TM gap above band 6 of a rectangular photonic crystal of round rods, with plane group p2mg

Light in the plane of an infinite crystal obeys −∇²E = (2πν)² εE, for the field perpendicular to the plane, where ν is 1 over the vacuum wavelength. The cell is spanned by perpendicular vectors of lengths 1 and 1.25. With centres in fractional coordinates, ε = 12 in discs of radius 0.07 centred at (0.05, 1/4), (0.45, 1/4), (0.55, 3/4) and (0.95, 3/4); ε = 12 in discs of radius 0.11 centred at (1/4, 0.6) and (3/4, 0.4); and ε = 1 elsewhere. Bound max ν₆(k) and min ν₇(k) over the Brillouin zone.

Bounds, including that on |k|, are rounded outwards (lower ones down, upper ones up). So are the percentages that bound gap/midgap, which come from the printed bounds on ν.

Wave vectors are listed in the reciprocal basis, so exp(2πi G·r) is periodic for integers G = (h, j), and |G|² = h² + 0.64j². The discs fill f = 4×π×0.07²/1.25 ≈ 0.04926 and 2×π×0.11²/1.25 ≈ 0.06082 of the cell. So ε has mean 2.211 and Fourier coefficients 11 × Σ f F S, where F = 2J₁(x)/x at x = 2π|G| × radius, and S is the mean of exp(−2πi G·r) over the centres. These are the first few, with each entry calculated from unrounded values:

G | G² | x | F | S | coefficient
(0, 1) | 0.64 | 0.35, 0.55 | 0.985, 0.962 | 0, −0.809 | −0.521
(1, 0) | 1 | 0.44, 0.69 | 0.976, 0.941 | 0, 0 | 0
(1, 1) | 1.64 | 0.56, 0.89 | 0.961, 0.905 | −0.309, 0.588 | 0.195
(0, 2) | 2.56 | 0.70, 1.11 | 0.939, 0.855 | −1, 0.309 | −0.332
(1, 2) | 3.56 | 0.83, 1.30 | 0.916, 0.802 | 0, −0.951 | −0.510
(2, 0) | 4 | 0.88, 1.38 | 0.906, 0.779 | 0.809, −1 | −0.124
(2, 1) | 4.64 | 0.95, 1.49 | 0.892, 0.747 | 0, 0.809 | 0.405

Write [g] for a function's matrix in the kept plane waves. Ritz's method, with [ε], gives upper bounds. By Cauchy–Schwarz, multiplication by a positive g is at least the operator that is [1/g]⁻¹ on those waves and 0 on the rest. Apply that to g = c − ε, with a constant c > 12. The omitted waves then decouple and see ε = c. So replacing [ε] by c − [1/g]⁻¹ gives lower bounds, so long as each omitted wave has |k + G|² ≥ cν².

Symmetry and time reversal leave 1/4 of the zone, a quadrilateral with corners Γ = (0, 0), Y = (0, 1/2), X = (1/2, 0) and S = (1/2, 1/2). There |k| ≤ 0.641, so c = (least omitted |G| − 0.641)²/1², rounded down, serves up to ν = 1. Where a coarse search puts the edges:

waves | next G² | c | ν₆ at Γ | ν₇ at Γ | time
15 | 4 | 1.84 | ≤ 0.748, no lower bound | ≤ 0.935, no lower bound | 4 ms
47 | 11.56 | 7.61 | ≤ 0.699, no lower bound | ≤ 0.866, no lower bound | 6 ms
133 | 35.24 | 28 | [0.644, 0.671] | [0.824, 0.844] | 36 ms
353 | 89.96 | 78.2 | [0.6624, 0.6673] | [0.8375, 0.8410] | 0.3 s

With 353 waves, the symmetry points and corners have:

k | vacuum ν² | ν₆ | ν₇
Γ | 0, 16/25 (×2), 1 (×2), 41/25 (×4) | [0.662, 0.668] | [0.837, 0.841]
Y | 4/25 (×2), 29/25 (×4), 36/25 (×2) | [0.637, 0.643] | [0.894, 0.898]
X | 1/4 (×2), 0.89 (×4), 9/4 (×2) | [0.639, 0.644] | [0.884, 0.889]
S | 0.41 (×4), 1.69 (×4) | [0.661, 0.666] | [0.931, 0.938]

The quadratic form is convex in k. So on a triangle, the top Ritz value in the centre's six lowest states is greatest at a corner, and bounds ν₆ from above. Five triangles give ν₆ ≤ 0.6919:

corners | its ν there
Γ, Y, (1/4, 1/4) | 0.6868, 0.6581, 0.6644
Γ, (1/4, 0), (1/4, 1/4) | 0.6845, 0.6545, 0.6623
(1/4, 0), X, (1/4, 1/4) | 0.6546, 0.6620, 0.6642
(1/4, 1/4), Y, S | 0.6591, 0.6857, 0.6917
(1/4, 1/4), X, S | 0.6637, 0.6650, 0.6919

For ν₇, take the lower-bound form, replace it by its tangent in k at the centre, and add a large penalty, of rank six, on its own six lowest states there. The least eigenvalue is then at most ν₇², and concave in k, so it's least at a corner. Five triangles give ν₇ ≥ 0.8040:

corners | its ν there
Γ, Y, (1/4, 1/4) | 0.8040, 0.8606, 0.8584
Γ, (1/4, 0), (1/4, 1/4) | 0.8194, 0.8508, 0.8558
(1/4, 0), X, (1/4, 1/4) | 0.8509, 0.8646, 0.8577
(1/4, 1/4), Y, S | 0.8603, 0.8618, 0.9115
(1/4, 1/4), X, S | 0.8603, 0.8543, 0.9151

Now bisect the worst cell repeatedly, each half keeping its parent's bound if that is better.

triangles | max ν₆ ≤ | min ν₇ ≥ | gap/midgap ≥ | time
2 + 2 | 0.7287 | 0.7690 | 5.3% | 0.2 s
5 + 5 | 0.6919 | 0.8040 | 14.9% | 0.5 s
20 + 20 | 0.6689 | 0.8374 | 22.3% | 2.1 s
80 + 20 | 0.6673 | 0.8374 | 22.6% | 3.7 s

So 0.6673 < ν < 0.8374 has no TM mode. Conversely ν₆ ≥ 0.6624 at Γ and ν₇ ≤ 0.8410 there too, which encloses both edges and limits the ratio to 23.8%. Before rounding, the cutoff's uncertainty in those two levels makes up nearly all of the enclosures' combined width. Those two Ritz states hold 85% and 47% of their electric energy where ε = 12.

TE modes fill this gap: band 4 runs from below 0.591 at S to above 0.86 at Y.

With 147 waves and other sizes:

radius | max ν₆ | min ν₇
0.055, 0.095 | [0.708, 0.776] | [0.870, 0.904]
0.065, 0.105 | [0.655, 0.702] | [0.833, 0.863]
0.075, 0.115 | [0.609, 0.646] | [0.793, 0.823]
0.085, 0.125 | [0.583, 0.607] | [0.750, 0.782]

Raising ε anywhere lowers every frequency, so 0.702 < ν < 0.793 stays free of TM modes even if each radius errs independently by up to 0.005.